Certifying the spin gap of an acyclic C₈H₁₀ dianion in the Pariser–Parr–Pople model

The neutral parent is C₈H₁₀, with the SMILES [CH2]C=CC([CH2])=CC=C. Its eight carbons, numbered in that order, have one π orbital each, and the seven bonds are 1–2–3–4–5, 6–7–8 and 4–6. The Hamiltonian is H = −t Σ hᵢⱼ + U Σ nᵢ↑nᵢ↓ + Σ Vᵢⱼ(nᵢ − 1)(nⱼ − 1), where hᵢⱼ = Σσ (c†ᵢσ cⱼσ + h.c.) hops along a bond. Here t = 2.4 eV and U = 8 eV. The geometry is idealized as flat, with bonds of 1.4 Å and 120° angles; 1–2–3–4, 2–3–4–6, 3–4–6–7 and 4–6–7–8 are trans. The last sum has each pair of atoms once. At r Å apart, Vᵢⱼ is the screened form U/(2√(1 + 0.6117r²)) rounded to 0.01 eV, which at the shortest distances gives 2.70 eV at 1.40 Å, 1.87 eV at 2.42 Å and 1.66 eV at 2.80 Å.

For 10 π electrons in this finite lattice model, E(S) is the lowest energy with total spin S. Which spin lies lowest, and by how much?

Bounds are rounded outwards (lower ones down, upper ones up). Gaps and percentages come from the rounded numbers.

The Hückel levels are ±4.800, ±3.394, ±2.400 and 0 (twice) eV, so 10 free electrons close a shell below a gap of 2.400 eV.

S | multiplets | free electrons | E(S) ≤ (numerical eigenvector)
0 | 1,176 | −21.19 | 0.833
1 | 1,512 | −18.79 | 2.362
2 | 420 | −15.39 | 4.411
3 | 28 | −8.19 | 9.280

The trial states suggest Δ = E(1) − E(0) ≈ 1.529 eV, but a positive lower bound on Δ needs a lower bound on E(1) above 0.833 eV. We minimize ⟨H⟩ over moments for which ⟨A†B⟩ is a positive semidefinite matrix, and verify the dual solution in interval arithmetic. The sector enters as ⟨A†Z⟩ = 0 for Z = Σnᵢ − 10 and the total Sᶻ − S and S⁺, which annihilate a multiplet's top state. Moments are averaged over the symmetry (1↔8, 2↔7, 3↔6). Rung 0 draws A and B from 1, cᵢσ, nᵢ, nᵢ↑nᵢ↓, cᵢ↑cᵢ↓ and the spins Sᵢ, and each later rung adds a family, all together with adjoints, spin-rotated images and i ↔ j.

rung | added | moments | seconds | E(0) ≥ | E(1) ≥ | Δ ≥ | Δ ≤
0 | – | 119 and 214 | 0.3 | −4.203 | −2.073 | −2.906 | 6.565
1 | nᵢ↓cᵢ↑ on the 8 atoms | 164 and 304 | 0.4 | −0.474 | 0.573 | −0.260 | 2.836
2 | c†c and cc on all 28 pairs (the D, Q and G conditions) | 731 and 1804 | 23 | 0.655 | 2.166 | 1.333 | 1.707
3 | Sᶻᵢcⱼ↑ + S⁻ᵢcⱼ↓ on the 7 bonds | 814 and 1970 | 30 | 0.677 | 2.171 | 1.338 | 1.685
4 | nᵢcⱼ↑ on the 7 bonds | 960 and 2269 | 29 | 0.699 | 2.204 | 1.371 | 1.663
5 | c†ⱼ↓cᵢ↑cᵢ↓ on the 7 bonds | 1162 and 2673 | 34 | 0.733 | 2.236 | 1.403 | 1.629
6 | Sᶻᵢcₖ↑ + S⁻ᵢcₖ↓ on the 7 pairs i, k two bonds apart | 1405 and 3198 | 42 | 0.768 | 2.250 | 1.417 | 1.594

Rung 2 is the first to prove Δ > 0, and the last bracket is 12% as wide as the expected gap. For the other spins, rung 1 without the condition on S⁺ gives E(S) ≥ 3.194 eV for all S ≥ 2. So the ground state is a singlet, and these bounds put every other spin at least 1.417 eV higher. Here the sectors are small enough for verified Cholesky factorizations of H − E. With the numerical eigenvectors they give 0.8320 ≤ E(0) ≤ 0.8321 eV and 2.3611 ≤ E(1) ≤ 2.3612 eV, so 1.5290 ≤ Δ ≤ 1.5292 eV. The differences of each rung's two lower bounds, 1.047, 1.511, 1.494, 1.505, 1.503 and 1.482 eV from rung 1 on, are only estimates. At rung 3, a rotation-invariant mixture with only ⟨S²⟩ ≥ 2 has 814 moments and gives E(1) ≥ 1.520 eV, a loss of 0.651 eV. Keeping Sᶻ = 1 but dropping the condition on S⁺ gives 2.167 eV, a loss of 0.004 eV.

Some uncertified moments at rung 6, beside the symmetry-averaged trial states', are:

moment | S = 0, optimum | S = 0, trial | S = 1, optimum | S = 1, trial
⟨Sᶻ₁⟩ | 0.000 | 0.000 | 0.167 | 0.164
⟨Sᶻ₂⟩ | 0.000 | 0.000 | 0.084 | 0.081
⟨Sᶻ₃⟩ | 0.000 | 0.000 | 0.050 | 0.046
⟨Sᶻ₄⟩ | 0.000 | 0.000 | 0.057 | 0.060
⟨Sᶻ₅⟩ | 0.000 | 0.000 | 0.339 | 0.357
⟨h₁₂⟩ | 1.350 | 1.361 | 1.116 | 1.129
⟨h₂₃⟩ | 1.216 | 1.218 | 1.123 | 1.131
⟨h₃₄⟩ | 0.901 | 0.894 | 0.986 | 0.995
⟨h₄₅⟩ | 1.346 | 1.362 | 0.885 | 0.868
electrons per orbital at −2.400 | 1.953 | 1.954 | 1.958 | 1.961
electrons per orbital at 0.000 | 1.910 | 1.920 | 1.463 | 1.467
electrons per orbital at 2.400 | 0.147 | 0.132 | 0.920 | 0.921
electrons per orbital at 3.394 | 0.091 | 0.085 | 0.187 | 0.179

For the plain Hubbard model on the same graph, in units of t, the first rungs give these lower bounds on Δ.

model | E(0) ≤ | E(1) ≤ | difference | rung 1 | rung 2 | rung 3 | rung 4
Hubbard, U = 1t | −5.766 | −4.975 | 0.791 | 0.638 | 0.781 | 0.782 | 0.782
Hubbard, U = 2t | −2.955 | −2.320 | 0.635 | 0.222 | 0.587 | 0.591 | 0.597
Hubbard, U = 4t | 2.117 | 2.550 | 0.433 | −0.380 | 0.252 | 0.282 | 0.311